A lower bound from an effective Hamiltonian: 4 electrons in 6 orbitals of TiH₃⁺ with its Ti–H2, Ti–H3 and Ti–H4 bonds stretched to 2.70 Å

TiH₃⁺, trigonal planar at the metal, with its Ti–H2, Ti–H3 and Ti–H4 bonds stretched from 1.73 to 2.70 Å. It lies in the xz plane. We keep 4 electrons in 6 atom-centred combinations of RHF/def2-SVP orbitals, and freeze the other 20. They are 1 = sd(Ti→H2), 2 = s(H2), 3 = sd(Ti→H4), 4 = s(H4), 5 = dxy(Ti), 6 = dyz(Ti).
H = Σ h_pq E_pq + ½ Σ (pq|rs) (E_pq E_rs − δ_qr E_ps), where E_pq = a†_p↑ a_q↑ + a†_p↓ a_q↓. It is defined by these rounded integrals, in millihartree, with h_pq = h_qp and (pq|rs) = (qp|rs) = (rs|pq). Any others are small, and are set to zero.
h11 = −1426, h22 = −1223, h33 = −1426, h44 = −1223, h55 = −1506, h66 = −1519, h12 = −48, h13 = 74, h14 = −21, h23 = −21, h24 = 16, h34 = −48, h56 = −11
(11|11) = 485, (11|22) = 235, (11|33) = 447, (11|44) = 192, (11|55) = 496, (11|66) = 514, (22|22) = 606, (22|33) = 192, (22|44) = 123, (22|55) = 198, (22|66) = 207, (33|33) = 485, (33|44) = 236, (33|55) = 510, (33|66) = 501, (44|44) = 606, (44|55) = 205, (44|66) = 200, (55|55) = 635, (55|66) = 587, (66|66) = 635
(12|12) = 9, (13|13) = 27, (14|14) = 2, (15|15) = 17, (16|16) = 21, (23|23) = 2, (34|34) = 9, (35|35) = 20, (36|36) = 18, (56|56) = 24
(11|12) = −6, (11|13) = −59, (11|14) = −2, (11|23) = 3, (11|24) = −4, (11|34) = −13, (22|12) = −2, (22|14) = −9, (22|23) = 12, (22|24) = 9, (22|34) = −6, (33|12) = −13, (33|13) = −59, (33|14) = 3, (33|23) = −2, (33|24) = −4, (33|34) = −6, (33|56) = 8, (44|12) = −6, (44|14) = 12, (44|23) = −9, (44|24) = 9, (44|34) = −2, (44|56) = 4, (55|12) = −15, (55|13) = −73, (55|24) = −4, (55|34) = −14, (66|12) = −14, (66|13) = −68, (66|24) = −5, (66|34) = −15
(12|13) = 4, (12|14) = −2, (12|23) = 2, (13|34) = 4, (13|56) = 4, (14|34) = 2, (15|35) = −5, (15|36) = −5, (16|35) = 7, (16|36) = −4, (23|34) = −2, (35|36) = 2

The aim is a lower bound on the lowest singlet level of one symmetry from a small matrix. The search is for the few configurations that have to be treated exactly. The exact low levels and their states were computed first, by diagonalization. No proof relies on them, but they were used to pose the problem, and help to choose the symmetry, where to start, which bounds to try or keep and when to stop. A ket such as |0udu0d⟩ is the normalized, spin-adapted configuration with those occupations n1, n2, …, where u and d are single electrons that raise and lower the running spin by ½ (Condon–Shortley phases, creators in orbital order). Numbers are shown rounded, so 0.00 need not be exactly zero, and bounds are rounded outwards. Any number whose inputs aren't all shown comes from unrounded values, and a list of the lowest or largest may stop within a tie.

Setting up
Every term of H conserves the parity of n5 + n6. E₁ ≤ E₂ ≤ … are the levels of H on the 48 singlet configurations of 4 electrons with n5 + n6 odd.
Measure energies from ⟨0udu0d|H|0udu0d⟩ = h22 + h33 + h44 + h66 + (22|33) + (22|44) + (22|66) + (33|44) + (33|66) + (44|66) + (23|23) − ½(34|34) − ½(36|36) = −1223 − 1426 − 1223 − 1519 + 192 + 123 + 207 + 236 + 501 + 200 + 2 − ½·9 − ½·18 = −3943.5. The mean field of |0udu0d⟩, F_pq = h_pq + Σ_r n_r [(pq|rr) − ½(pr|rq)], has F11 = −67.5, F22 = −399, F33 = −269, F44 = −365.5, F55 = −28, F66 = −302.5, F12 = −82, F13 = −23.5, F14 = −23, F23 = −25, F24 = 17 and F34 = −73.
The lowest diagonal energies:
  |0udu0d⟩ at 0, |ud0ud0⟩ at 14, |uu0dd0⟩ at 15, |0udud0⟩ at 17, |ud0u0d⟩ at 21

Round 1
Gershgorin's theorem, with positive weights w, comes from a square (w_g c_f ± w_f c_g)² in the amplitudes of each two coupled configurations. Outside a chosen model space, it puts H above the diagonal matrix G_f = H_ff − R_f/w_f, with R_f = Σ |H_fg| w_g over the others outside. If the model space has m configurations, then by min-max level m + 1 is at least the lowest row G_f.
Take |0udu0d⟩ as the model space. To reach a target t, start at w = 1 and keep raising each weight to the first whole number above R_f/(H_ff − t).
Take the target t = 0.3 H_ff − 170, the best for the fold below of ten that were tried, each raised by bisection as far as limited weights allow. Nine rows fall short, the worst needing 412/180 = 2.3 for |ud0ud0⟩, 361/182 = 2.0 for |0udud0⟩ and 412/185 = 2.2 for |ud0u0d⟩. The weights settle at 25 for |ud0ud0⟩; 20 for |0udud0⟩; 18 for |0uudd0⟩; 16 for |ud0u0d⟩; 2 to 13 for 36 more; 1 elsewhere. For example:
  |ud0ud0⟩: 14 − (100·13 to |020ud0⟩ + 106·10 to |200ud0⟩ + 2034 to 13 others)/25 = −162
Let i and j run over a model space, and on the span of the other configurations let H be at least a diagonal matrix with entries b_f > e. Completing the square in their amplitudes folds them into the effective Hamiltonian M_ij = H_ij − Σ_f H_if H_fj/(b_f − e) (Löwdin's partitioning). As H − e has no more negative eigenvalues than M − e, and M falls as e rises, level k is at least the lesser of e and M's k-th eigenvalue.
Fold into |0udu0d⟩, with b_f = 0.3 H_ff − 170 and e = −171. This e is a round value near the best one, which was found numerically. The largest terms:
  |u0du0d⟩: coupling −81; H_ff = 441.5, b_f − e = 133
  |0u200d⟩: coupling 53; H_ff = 407.5, b_f − e = 123
  |0u020d⟩: coupling 50; H_ff = 214.5, b_f − e = 65
  |002u0d⟩: coupling −45; H_ff = 481.5, b_f − e = 145
Then:
  M11 = 0 − 81²/133 − 50²/65 − 53²/123 − … = −171.64
So E₁ ≥ −171.7.
A configuration with the coupling v to M's eigenvector costs the bound v²/(b_f − e), against a second-order estimate of v²/(H_ff − e). Moving it into the model space should save about the difference, but moving in a low configuration may instead raise every b_f.
Candidates:
  |ud0ud0⟩: H_ff = 14, v = 0.50, cost 0.048, estimate 0.001
  |u0du0d⟩: H_ff = 441.5, v = −81, cost 49, estimate 11
  |0udud0⟩: H_ff = 17, v = 0, cost 0, estimate 0
  |0u020d⟩: H_ff = 214.5, v = 50, cost 39, estimate 6.5
Moving in each one, with a new scan of the targets for each:
  |ud0ud0⟩, with t = 0.5 H_ff − 180: E₁ ≥ −185
  |u0du0d⟩, with t = −160: E₁ ≥ −165
  |0udud0⟩, with t = 0.3 H_ff − 150: E₁ ≥ −156
  |0u020d⟩, with t = −160: E₁ ≥ −166

Round 2
Take |0udu0d⟩ and |0udud0⟩ as the model space.
Take the target t = 0.3 H_ff − 150. Eight rows fall short, the worst needing 408/160 = 2.55 for |ud0ud0⟩, 405/165 = 2.5 for |ud0u0d⟩ and 361/166 = 2.2 for |0uud0d⟩. The weights settle at 30 for |ud0ud0⟩; 27 for |ud0u0d⟩; 22 for |0uud0d⟩; 20 for |0uudd0⟩; 15 for |uu0dd0⟩; 14 for |020ud0⟩; 2 to 13 for 35 more; 1 elsewhere. For example:
  |ud0ud0⟩: 14 − (100·14 to |020ud0⟩ + 106·11 to |200ud0⟩ + 2148 to 12 others)/30 = −143
Fold into |0udu0d⟩ and |0udud0⟩, with b_f = 0.3 H_ff − 150 and e = −156. The largest terms:
  |u0dud0⟩: couplings 0, −82; H_ff = 451.5, b_f − e = 141
  |u0du0d⟩: couplings −81, 0; H_ff = 441.5, b_f − e = 138
  |0u200d⟩: couplings 53, 0; H_ff = 407.5, b_f − e = 128
  |0u02d0⟩: couplings 0, 49; H_ff = 228.5, b_f − e = 75
  |0u020d⟩: couplings 50, 0; H_ff = 214.5, b_f − e = 70
Then:
  M11 = 0 − 81²/138 − 50²/70 − 53²/128 − … = −152.9
  M22 = 17 − 82²/141 − 49²/75 − 52²/134 − … = −129.4
  M12 = 0 − 9·6.5/12 + 6.1·6.1/10.5 − 5.2·4.3/14 + … = −5.0
M's lower triangle:
  |0udu0d⟩: −152.94
  |0udud0⟩: −5.0, −129.4
Its eigenvalues are −154.0 and −128.4. So E₁ ≥ −156.
The eigenvector for E₁ is (0.98, 0.20). Candidates:
  |ud0ud0⟩: H_ff = 14, v = 1.395, cost 0.19, estimate 0.011
  |ud0u0d⟩: H_ff = 21, v = 10.1, cost 8.3, estimate 0.58
  |u0du0d⟩: H_ff = 441.5, v = −79.3, cost 45, estimate 10.5
  |0u200d⟩: H_ff = 407.5, v = 52, cost 21, estimate 4.8
  |0u020d⟩: H_ff = 214.5, v = 49, cost 34, estimate 6.5
Moving in each pair, with a new scan of the targets for each:
  |ud0ud0⟩ and |ud0u0d⟩, with t = 0.5 H_ff − 150: E₁ ≥ −166
  |ud0ud0⟩ and |u0du0d⟩, with t = −130: E₁ ≥ −167
  |ud0ud0⟩ and |0u200d⟩, with t = −130: E₁ ≥ −163
  |ud0ud0⟩ and |0u020d⟩, with t = −130: E₁ ≥ −165
  |ud0u0d⟩ and |u0du0d⟩, with t = −140: E₁ ≥ −167
  |ud0u0d⟩ and |0u200d⟩, with t = −140: E₁ ≥ −153
  |ud0u0d⟩ and |0u020d⟩, with t = −140: E₁ ≥ −154
  |u0du0d⟩ and |0u200d⟩, with t = 0.2 H_ff − 130: E₁ ≥ −155
  |u0du0d⟩ and |0u020d⟩, with t = 0.2 H_ff − 130: E₁ ≥ −158
  |0u200d⟩ and |0u020d⟩, with t = −150: E₁ ≥ −172

Round 3
Take |0udu0d⟩, |0udud0⟩, |ud0u0d⟩ and |0u200d⟩ as the model space.
Take the target t = −140. Five rows fall short, the worst needing 401/154 = 2.6 for |ud0ud0⟩, 255/155 = 1.6 for |uu0dd0⟩ and 350/182 = 1.9 for |0uudd0⟩. The weights settle at 7 for |ud0ud0⟩; 5 for |0uudd0⟩; 4 for |uu0dd0⟩ and |0uud0d⟩; 3 for |020ud0⟩, |0u02d0⟩ and |200ud0⟩; 2 for 10 more; 1 elsewhere. For example:
  |ud0ud0⟩: 14 − (106·3 to |200ud0⟩ + 100.4·3 to |020ud0⟩ + 441 to 11 others)/7 = −137.5
Fold into |0udu0d⟩, |0udud0⟩, |ud0u0d⟩ and |0u200d⟩, with b_f = G_f and e = −153. The largest terms:
  |200u0d⟩: couplings 5.7, 0, −105, 0; H_ff = 423.5, b_f − e = 271
  |udu00d⟩: couplings 17.5, 0, −82, 30; H_ff = 447.5, b_f − e = 156
  |020u0d⟩: couplings −25, 0, −99, 2; H_ff = 221.5, b_f − e = 166
  |0uud0d⟩: couplings 7.8, 1.7, −5.2, −92; H_ff = 23, b_f − e = 51
  |0u02d0⟩: couplings 0, 49, 0, 0; H_ff = 228.5, b_f − e = 72
  |0u020d⟩: couplings 50, 0, 13, 9; H_ff = 214.5, b_f − e = 91
Then:
  M11 = 0 − 50²/91 − 81²/263 − 45²/372 − … = −71.8
  M22 = 17 − 49²/72 − 82²/244 − 52²/112 − … = −114.4
  M33 = 21 − 99²/166 − 82²/156 − 105²/271 − … = −146.2
  M44 = 407.5 − 92²/51 − 67²/242 − 88²/665 − … = 197.2
  M14 = 53.0 + 7.8·92/51 + 23·67/242 − 50·9/91 + … = 68.0
M's lower triangle:
  |0udu0d⟩: −71.8
  |0udud0⟩: −0.1, −114.43
  |ud0u0d⟩: −3.3, 13.4, −146.2
  |0u200d⟩: 68.0, −1.7, −2.2, 197.2
Its eigenvalues are −151.2, −109.6, −87.9 and 213.4. So E₁ ≥ −153.

A trial state for E₁
Let ψ be the normalized lowest state in a trial space of selected configurations, with the mean μ (an upper bound), the residual r = (H − μ)ψ and the variance σ² = |r|². Select |0udu0d⟩, |0udud0⟩, |ud0u0d⟩ and |0u200d⟩. Then μ = −9.7 and σ² = 13400. Here ψ = 0.94|0udu0d⟩ − 0.30|ud0u0d⟩ − 0.12|0u200d⟩ + 0.07|0udud0⟩.
The largest |r| are 69 on |u0du0d⟩, 43 on |002u0d⟩ and 42 on |0u020d⟩. Totals above each cut:
  above 50: one configuration, gain 10, share 36%
  above 30: six configurations, gain 30, share 91%
  above 10: 11 configurations, gain 44, share 98%
Here the gains are second-order estimates, and the shares are parts of |r|². Add all above 30, and then any whose new residuals are above it, which takes the trial space from four to 14 configurations. Then μ = −73.09 and σ² = 691.

Result
So E₁ lies in [−153, −73], a window of 80. Diagonalization gives E₁ = −78.7 and E₂ = −71 (computed).

A second case: 4 electrons in 6 orbitals of TiH₃⁺ with its Ti–H2, Ti–H3 and Ti–H4 bonds stretched to 2.30 Å

TiH₃⁺, trigonal planar at the metal, with its Ti–H2, Ti–H3 and Ti–H4 bonds stretched from 1.73 to 2.30 Å. It lies in the xz plane. We keep 4 electrons in 6 localized RHF/def2-SVP orbitals, and freeze the other 20. Filled in the mean field: 1 = σ(Ti–H2), 2 = σ(Ti–H4). Empty: 3 = dxy(Ti), 4 = dyz(Ti), 5 = σ*(Ti–H2), 6 = σ*(Ti–H4).
Now H has these integrals:
h11 = −1489, h22 = −1489, h33 = −1571, h44 = −1587, h55 = −1355, h66 = −1355, h12 = 9, h15 = −86, h16 = 29, h25 = 29, h26 = −86, h34 = −14, h56 = 89
(11|11) = 439, (11|22) = 222, (11|33) = 335, (11|44) = 352, (11|55) = 403, (11|66) = 266, (22|22) = 439, (22|33) = 348, (22|44) = 339, (22|55) = 266, (22|66) = 403, (33|33) = 635, (33|44) = 587, (33|55) = 406, (33|66) = 418, (44|44) = 635, (44|55) = 422, (44|66) = 410, (55|55) = 432, (55|66) = 312, (66|66) = 432
(13|13) = 6, (14|14) = 10, (15|15) = 145, (16|16) = 7, (23|23) = 9, (24|24) = 7, (25|25) = 7, (26|26) = 145, (34|34) = 24, (35|35) = 12, (36|36) = 13, (45|45) = 13, (46|46) = 12, (56|56) = 13
(11|12) = −6, (11|15) = −52, (11|16) = −9, (11|25) = −14, (11|26) = 71, (11|56) = −12, (22|12) = −6, (22|15) = 71, (22|16) = −14, (22|25) = −9, (22|26) = −52, (22|34) = 8, (22|56) = −12, (33|12) = −20, (33|15) = 138, (33|16) = −27, (33|25) = −28, (33|26) = 141, (33|56) = −50, (44|12) = −18, (44|15) = 142, (44|16) = −25, (44|25) = −25, (44|26) = 139, (44|56) = −47, (55|12) = −11, (55|15) = −4, (55|16) = −21, (55|25) = −17, (55|26) = 89, (55|56) = −23, (66|12) = −11, (66|15) = 89, (66|16) = −17, (66|25) = −21, (66|26) = −4, (66|34) = 7, (66|56) = −23
(12|15) = −8, (12|16) = 4, (12|25) = 4, (12|26) = −8, (12|56) = 6, (13|35) = 8, (14|36) = 4, (14|45) = 10, (15|16) = −8, (15|25) = −8, (15|26) = 41, (15|56) = −25, (16|25) = 5, (16|26) = −8, (16|56) = 8, (23|36) = 9, (23|45) = 4, (24|46) = 9, (25|26) = −8, (25|56) = 8, (26|56) = −25, (35|46) = −4, (36|45) = 4

The aim is a lower bound on the lowest singlet level of one symmetry from a small matrix. The search is for the few configurations that have to be treated exactly. Again the exact levels and states were used to pose the problem, and help to choose the symmetry, where to start, which bounds to try or keep and when to stop.

Setting up
Every term of H conserves the parity of n3 + n4. E₁ ≤ E₂ ≤ … are the levels of H on the 48 singlet configurations of 4 electrons with n3 + n4 odd.
Measure energies from ⟨u20d00|H|u20d00⟩ = h11 + 2h22 + h44 + (22|22) + 2(11|22) + (11|44) + 2(22|44) + (14|14) − (24|24) = −1489 − 2·1489 − 1587 + 439 + 2·222 + 352 + 2·339 + 10 − 7 = −4138. The mean field of |u20d00⟩ has F11 = −478.5, F22 = −492.5, F33 = 23, F44 = −251.5, F55 = −84, F66 = −27.5, F12 = −18, F15 = 163, F16 = −20.5, F25 = −15, F26 = 65.5 and F56 = 18, with the rest at most 2 in size.
The lowest diagonal energies:
  |u20d00⟩ at 0, |2ud000⟩ at 4, |2u0d00⟩ at 7, |u2d000⟩ at 11

Round 1
Take |u20d00⟩ as the model space.
Take the target t = −510, the best for the fold below of ten that were tried, each raised by bisection as far as limited weights allow. 11 rows fall short, the worst needing 692/514 = 1.3 for |2ud000⟩, 659/517 = 1.3 for |2u0d00⟩ and 682/521 = 1.3 for |u2d000⟩. The weights settle at 6 for |2ud000⟩ and |u2d000⟩; 5 for |udu0d0⟩, |udu00d⟩, |uud0d0⟩ and |uud00d⟩; 2 to 4 for 25 more; 1 elsewhere. For example:
  |2ud000⟩: 4 − (202·4 to |20u00d⟩ + 145·4 to |0ud020⟩ + 1440 to 18 others)/6 = −467
Fold into |u20d00⟩, with b_f = G_f and e = −558. This e is a round value near the best one, which was found numerically. The largest terms:
  |uu0d0d⟩: coupling −77; H_ff = 282.5, b_f − e = 208
  |ud0u0d⟩: coupling −52; H_ff = 137.5, b_f − e = 135
  |u00d02⟩: coupling 145; H_ff = 479, b_f − e = 327
  |020ud0⟩: coupling 204; H_ff = 288, b_f − e = 100
Then:
  M11 = 0 − 204²/100 − 145²/327 − 77²/208 − … = −560.53
So E₁ ≥ −560.6.
Candidates:
  |2ud000⟩: H_ff = 4, v = 0, cost 0, estimate 0
  |u2d000⟩: H_ff = 11, v = 2, cost 0.039, estimate 0.007
  |u00d02⟩: H_ff = 479, v = 145, cost 64, estimate 20
  |020ud0⟩: H_ff = 288, v = 204, cost 416, estimate 49
Moving in each one, with a new scan of the targets for each:
  |2ud000⟩, with t = 0.3 H_ff − 510: E₁ ≥ −553
  |u2d000⟩, with t = −470: E₁ ≥ −540
  |u00d02⟩, with t = −510: E₁ ≥ −528
  |020ud0⟩, with t = −500: E₁ ≥ −520

Round 2
Take |u20d00⟩ and |020ud0⟩ as the model space.
Take the target t = −500. 11 rows fall short, the worst needing 692/504 = 1.4 for |2ud000⟩, 651/507 = 1.3 for |2u0d00⟩ and 682/511 = 1.3 for |u2d000⟩. The weights settle at 8 for |2ud000⟩ and |u2d000⟩; 7 for |udu0d0⟩, |udu00d⟩, |uud0d0⟩ and |uud00d⟩; 2 to 6 for 28 more; 1 elsewhere. For example:
  |2ud000⟩: 4 − (202·6 to |20u00d⟩ + 145·5 to |0ud020⟩ + 1974 to 18 others)/8 = −485
Fold into |u20d00⟩ and |020ud0⟩, with b_f = G_f and e = −520. The largest terms:
  |uu0d0d⟩: couplings −77, −50; H_ff = 282.5, b_f − e = 111
  |ud0u0d⟩: couplings −52, −21; H_ff = 137.5, b_f − e = 47
  |u00d02⟩: couplings 145, 0; H_ff = 479, b_f − e = 67
  |0u0udd⟩: couplings 44, 100; H_ff = 572.5, b_f − e = 37
  |000ud2⟩: couplings 0, 145; H_ff = 772, b_f − e = 421
Then:
  M11 = 0 − 145²/67 − 52²/47 − 77²/111 − … = −510.9
  M22 = 288 − 100²/37 − 145²/421 − 50²/111 − … = −101.9
  M12 = 204 − 44·100/37 − 77·50/111 − 52·21/47 + … = 12.4
M's lower triangle:
  |u20d00⟩: −510.86
  |020ud0⟩: 12.4, −101.9
Its eigenvalues are −511.2 and −101.5. So E₁ ≥ −520.
The eigenvector for E₁ is (1.00, −0.03). Candidates:
  |2ud000⟩: H_ff = 4, v = 0, cost 0, estimate 0
  |u2d000⟩: H_ff = 11, v = 2.0, cost 0.084, estimate 0.008
  |uu0d0d⟩: H_ff = 282.5, v = −75.6, cost 52, estimate 7.1
  |ud0u0d⟩: H_ff = 137.5, v = −51, cost 55, estimate 4.0
  |u00d02⟩: H_ff = 479, v = 145, cost 315, estimate 21
Moving in each pair, with a new scan of the targets for each:
  |2ud000⟩ and |u2d000⟩, with t = −450: E₁ ≥ −481
  |2ud000⟩ and |uu0d0d⟩, with t = −460: E₁ ≥ −537
  |2ud000⟩ and |ud0u0d⟩, with t = −460: E₁ ≥ −537
  |2ud000⟩ and |u00d02⟩, with t = −460: E₁ ≥ −535
  |u2d000⟩ and |uu0d0d⟩, with t = −460: E₁ ≥ −521
  |u2d000⟩ and |ud0u0d⟩, with t = −460: E₁ ≥ −521
  |u2d000⟩ and |u00d02⟩, with t = −460: E₁ ≥ −521
  |uu0d0d⟩ and |ud0u0d⟩, with t = −500: E₁ ≥ −498
  |uu0d0d⟩ and |u00d02⟩, with t = −500: E₁ ≥ −500
  |ud0u0d⟩ and |u00d02⟩, with t = 0.3 H_ff − 540: E₁ ≥ −546

Round 3
Take |u20d00⟩, |020ud0⟩, |2ud000⟩ and |u2d000⟩ as the model space.
Take the target t = −450. Nine rows fall short, the worst needing 645/457 = 1.4 for |2u0d00⟩, 766/592.5 = 1.3 for |udu0d0⟩ and 777/600.5 = 1.3 for |ud0ud0⟩. The weights settle at 8 for |2u0d00⟩; 7 for |ud0ud0⟩ and |uu0dd0⟩; 6 for |ud0u0d⟩ and |200u0d⟩; 2 to 5 for 25 more; 1 elsewhere. For example:
  |2u0d00⟩: 7 − (200·6 to |200u0d⟩ + 145·5 to |0u0d20⟩ + 1597 to 14 others)/8 = −433
Fold into |u20d00⟩, |020ud0⟩, |2ud000⟩ and |u2d000⟩, with b_f = G_f and e = −481. The largest terms:
  |20u00d⟩: couplings 0, 0, 202, 8; H_ff = 293, b_f − e = 222
  |uu0d0d⟩: couplings −77, −50, −4.9, 0; H_ff = 282.5, b_f − e = 76
  |u0d002⟩: couplings 0, 0, 8, 145; H_ff = 489, b_f − e = 204
  |u00d02⟩: couplings 145, 0, 0, 0; H_ff = 479, b_f − e = 197
  |02u0d0⟩: couplings 0, 2, 8, 198; H_ff = 303, b_f − e = 255
  |0ud020⟩: couplings 0, 8, 145, 8; H_ff = 482, b_f − e = 189
Then:
  M11 = 0 − 145²/197 − 77²/76 − 52²/116 − … = −257.4
  M22 = 288 − 145²/247 − 100²/181 − 57²/64 − … = 23.0
  M33 = 4 − 202²/222 − 145²/189 − 50²/43 − … = −466.2
  M44 = 11 − 198²/255 − 145²/204 − 53²/72 − … = −369.0
  M12 = 204 − 77·50/76 − 33·57/64 − 44·100/181 + … = 85.6
M's lower triangle:
  |u20d00⟩: −257.4
  |020ud0⟩: 85.6, 23.0
  |2ud000⟩: −9.6, −9.1, −466.2
  |u2d000⟩: 1.7, −2.8, −40.0, −369.0
Its eigenvalues are −480.9, −354.9, −281.0 and 47.3. So E₁ ≥ −481.

A trial state for E₁
Select |u20d00⟩, |020ud0⟩, |2ud000⟩ and |u2d000⟩. Then μ = −105.7 and σ² = 26400. Here ψ = 0.89|u20d00⟩ − 0.46|020ud0⟩ − 0.02|u2d000⟩ + ….

Result
So E₁ lies in [−481, −105.7], a window of 375.3. Diagonalization gives E₁ = −161.4 and E₂ = −156 (computed).